BH⁵⁺ at a bond length of 0.2: a two-sided bound from Temple's inequality, and the terms that raise the lower bound

An electron moves around two fixed nuclei on the z axis: A, of charge 5, at z = −0.1, and B, of charge 1, at z = 0.1. The boron nucleus is A, not B. The electron's distances are a from A and b from B. E is the ground-state energy. In atomic units, without the constant Coulomb energy between A and B,
  H = −∇²/2 + V, with V = −5/a − 1/b.
The task is to bound E from both sides, without a basis set. Proved bounds are rounded outwards at each step, starting from unrounded values. The window and the final percentages come from the printed energies, and a number after “at most” is rounded up.

Use the prolate spheroidal coordinates λ = 5(a + b) and μ = 5(a − b), and let p = λ² − μ², so that λ ≥ 1, −1 ≤ μ ≤ 1 and V = 40μ/p − 60λ/p. The lowest state is unique and has no nodes, so it is a function of λ and μ. With Δ = ∇²,
  |∇λ|² = 100(λ² − 1)/p, |∇μ|² = 100(1 − μ²)/p, ∇λ·∇μ = 0, Δλ = 200λ/p, Δμ = −200μ/p.

Let E₁ be the next level among states of this form, or the start of their continuum if there is none. On these states (H − E)(H − E₁) ≥ 0, as no level lies between. For a trial state with mean ⟨H⟩ < E₁ and variance σ² = ⟨H²⟩ − ⟨H⟩², that gives
  ⟨H⟩ − σ²/(E₁ − ⟨H⟩) ≤ E ≤ ⟨H⟩ (Temple's inequality).
E₁ may be replaced by a proved lower bound that is still above ⟨H⟩, but not by a variational estimate, which is too high. So first bound E₁ from below.

Give the nuclei shares κ₁ and κ₂ of the kinetic energy, with κ₁ + κ₂ = 1. The two parts are hydrogen-like, with levels −25/(2κ₁n²) and −1/(2κ₂n²) for n ≥ 1. At the best split, these add up to −(5/n₁ + 1/n₂)²/2. By Weyl's inequality, n₁ = n₂ = 1 bounds the lowest level, and n₁ = 2, n₂ = 1 the second. This proves E₁ ≥ −6.125.

That argument ignores how much the two nuclei's lowest orbitals overlap. The Birman–Schwinger principle uses it. Let T = (k² − ∇²)/2. The eigenvalues of T⁻¹(1/a) are 1/(kn) for n ≥ 1, and the largest belongs to the Sturmian exp(−ka). So in the inner product ⟨f|T|g⟩,
  kT⁻¹(5/a + 1/b) ≤ 3 + (5Π₁ + Π₂)/2,
where Π₁ and Π₂ project on the two nuclei's Sturmians. Their overlap is O = (1 + w) exp(−w), with w = 0.2k, so the second largest eigenvalue of 5Π₁ + Π₂ is Λ = 3 − √(4 + 5O²). At most one level lies below −k²/2 if 3 + Λ/2 ≤ k. Iterate, working from unrounded values and rounding k up:
  k | O | Λ | 3 + Λ/2
  3.5 | 0.8442 | 0.2498 | 3.1249
  3.13 | 0.8695 | 0.2108 | 3.1054
  3.11 | 0.8708 | 0.2087 | 3.1043
The condition holds at k = 3.11, which proves E₁ ≥ −4.9.

The better of these is E₁ ≥ −4.9. Now take ψ = P exp(−S). For any function g,
  H(g exp(−S)) = (Wg + ∇S·∇g − Δg/2) exp(−S), with W = V + ΔS/2 − |∇S|²/2.
The variance is the mean square of Hψ/ψ − ⟨H⟩, the deviation of the local energy. Each round shows how much of it lies in a few regions, but chooses its term by scanning a fixed list of 18 terms for P and 3 for S. A constant in a denominator is tried at two values, and the better is used. Terms are ranked by the lower bound that they give. The best term, one of the next four, the one with the lowest ⟨H⟩ and a few drawn at random are shortlisted and optimized more thoroughly, and the best of them is kept. A large variational calculation, which is no part of the proof, is done first to set the regions and the constants, to measure gains and to judge when to stop.
The tables below are only computed. Those of the shortlists use unrounded values, and leave out near-ties with the best. For each state that is kept, P is optimized again after S is rounded, and ⟨H⟩ and σ² are enclosed by quadrature with rigorous error bounds.

Start with S = 0.56λ + 0.42μ and P = 1. The local energy is
  W = −15.68(λ² − 1)/p − 8.82(1 − μ²)/p − 4λ/p − 2μ/p,
so its mean and variance follow from those of its terms, which are shown rounded:
  term | mean | covariances with the terms so far
  (λ² − 1)/p | 0.841370 | 0.03489
  (1 − μ²)/p | 0.158630 | −0.03489, 0.03489
  λ/p | 0.471167 | −0.04086, 0.04086, 0.1086
  μ/p | −0.066624 | 0.00623, −0.00623, −0.04506, 0.07728
Then ⟨H⟩ ≈ −16.34322 and σ² ≤ 0.897. Temple's correction is at most 0.897/11.4 ≤ 0.0787, which proves −16.4220 ≤ E ≤ −16.3432.

Round 1. Of five regions, which may overlap, those with the most variance are:
  region | probability | share of σ² | mean deviation there
  a < 0.1 | 9% | 35% | 0.2
  b < 0.1 | 3% | 41% | −1.1
  μ > 0.6 | 9% | 42% | −1.1
With S = αλ + βμ, some shortlisted terms for P have these values of ∇S·∇g − Δg/2:
  g = λ³: (300(λ − 2λ³) + 300α(λ⁴ − λ²))/p
  g = λμ²: (100λ(2μ² − 1) + 200βλ(μ − μ³) + 100αμ²(λ² − 1))/p
  g = μ²: (100(3μ² − 1) + 200β(μ − μ³))/p
  g = λ²: (100(1 − 3λ²) + 200α(λ³ − λ))/p
With all the parameters optimized again for each shortlisted term:
  term | its coefficient | ⟨H⟩ | σ² | lower bound
  λ³ in P | no gain (meaning under about 1% of what is left to gain)
  λμ² in P | 0.019 | −16.34285 | 0.275 | −16.3668
  μ² in P | 0.025 | −16.34480 | 0.0838 | −16.3521
  λ² in P | no gain
Keep μ² in P. Rounded, S = 0.551λ + 0.406μ and P = 1 + 0.025μ².
Then ⟨H⟩ ≈ −16.344554 and σ² ≤ 0.0869. Temple's correction is at most 0.0869/11.4 ≤ 0.00763, which proves −16.35219 ≤ E ≤ −16.34455.

Round 2. Of five regions, which may overlap, those with the most variance are:
  region | probability | share of σ² | mean deviation there
  a < 0.1 | 9% | 19% | −0.30
  b < 0.1 | 3% | 14% | 0.08
  λ > 5.38 | 8% | 24% | 0.51
With S = αλ + βμ, some shortlisted terms for P have these values of ∇S·∇g − Δg/2:
  g = μ: (100β(1 − μ²) + 100μ)/p
  g = 1/λ: (100/λ³ + 100α/λ² − 100α)/p
  g = λ: (100α(λ² − 1) − 100λ)/p
  g = 1/(5 + λ): (100α(1 − λ²)/(5 + λ)² + 100λ/(5 + λ)² + 100(1 − λ²)/(5 + λ)³)/p
With all the parameters optimized again for each shortlisted term:
  term | its coefficient | ⟨H⟩ | σ² | lower bound
  μ in P | −0.13 | −16.344823 | 0.0672 | −16.35070
  1/λ in P | −0.013 | −16.347273 | 0.0282 | −16.34973
  μ² in S | −0.079 | −16.344856 | 0.0816 | −16.35198
  μ⁴ in S | 0.0012 | −16.344839 | 0.0818 | −16.35198
  λ in P | 0.092 | −16.347195 | 0.0298 | −16.34980
  1/(5 + λ) in P | −0.85 | −16.347774 | 0.0184 | −16.34938
Keep 1/(5 + λ) in P. Rounded, S = 0.575λ + 0.406μ and P = 1 + 0.022μ² − 0.85/(5 + λ).
Then ⟨H⟩ ≈ −16.347746 and σ² ≤ 0.0189. Temple's correction is at most 0.0189/11.4 ≤ 0.00166, which proves −16.34941 ≤ E ≤ −16.34774.

Round 3. Of five regions, which may overlap, those with the most variance are:
  region | probability | share of σ² | mean deviation there
  a < 0.1 | 9% | 28% | −0.12
  b < 0.1 | 3% | 41% | 0.21
  μ > 0.6 | 9% | 23% | −0.02
With S = αλ + βμ, some shortlisted terms for P have these values of ∇S·∇g − Δg/2:
  g = μ³: (300(2μ³ − μ) + 300β(μ² − μ⁴))/p
  g = μ/λ: (100μ/λ³ + 100αμ/λ² + 100β/λ + 100μ/λ − 100αμ − 100βμ²/λ)/p
  g = λμ: (100αμ(λ² − 1) + 100βλ(1 − μ²))/p
  g = 1/(2 + λ): (100α(1 − λ²)/(2 + λ)² + 100λ/(2 + λ)² + 100(1 − λ²)/(2 + λ)³)/p
With all the parameters optimized again for each shortlisted term:
  term | its coefficient | ⟨H⟩ | σ² | lower bound
  μ³ in P | 0.0030 | −16.3478720 | 0.00152 | −16.348005
  μ/λ in P | 0.0019 | −16.3478290 | 0.0169 | −16.34930
  λμ in P | −0.0020 | −16.3477480 | 0.0177 | −16.34929
  μ in P | −0.10 | −16.3477163 | 0.00573 | −16.348217
  1/(2 + λ) in P | −0.12 | −16.3478373 | 0.0171 | −16.34933
Keep μ³ in P. Rounded, S = 0.5745λ + 0.4104μ and P = 1 + 0.023μ² − 0.84/(5 + λ) + 0.003μ³.
Then ⟨H⟩ ≈ −16.3478700 and σ² ≤ 0.00157. Temple's correction is at most 0.00157/11.4 ≤ 1.38×10⁻⁴, which proves −16.348009 ≤ E ≤ −16.347870.

Round 4. Of five regions, which may overlap, those with the most variance are:
  region | probability | share of σ² | mean deviation there
  a < 0.1 | 9% | 20% | −0.002
  λ > 5.38 | 7% | 33% | −0.082
  μ > 0.6 | 9% | 17% | −0.005
With all the parameters optimized again for each shortlisted term:
  term | its coefficient | ⟨H⟩ | σ² | lower bound
  λ³ in P | 0.000044 | −16.3478826 | 0.00119 | −16.347986
  μ³ in S | no gain
  1/(2 + λ) in P | −0.12 | −16.3479192 | 4.38×10⁻⁴ | −16.347957
  μ² in S | −0.027 | −16.3478767 | 0.00107 | −16.347971
  λ² in P | 0.00077 | −16.3479031 | 9.04×10⁻⁴ | −16.347982
  λ in P | −0.0079 | −16.3478682 | 0.00152 | −16.348001
  1/λ in P | −0.0031 | −16.3479177 | 5.08×10⁻⁴ | −16.347962
Keep 1/(2 + λ) in P. Rounded, S = 0.568λ + 0.4105μ and P = 1 + 0.0247μ² − 0.22/(5 + λ) + 0.0032μ³ − 0.122/(2 + λ).
Then ⟨H⟩ ≈ −16.34791832 and σ² ≤ 4.57×10⁻⁴. Temple's correction is at most 4.57×10⁻⁴/11.4 ≤ 4.01×10⁻⁵, which proves −16.3479585 ≤ E ≤ −16.3479183.
The last table's best bound is within the search's tolerance of the large calculation's E, so stop here.

The window is 4.0×10⁻⁵ wide, at most 2.5×10⁻⁶ of the binding energy below the continuum at 0. The large variational calculation gives E ≈ −16.3479221 and E₁ ≤ −4.4 (computed). So 91% of the window lies below E, and a better bound on E₁ could cut Temple's correction by at most 5%.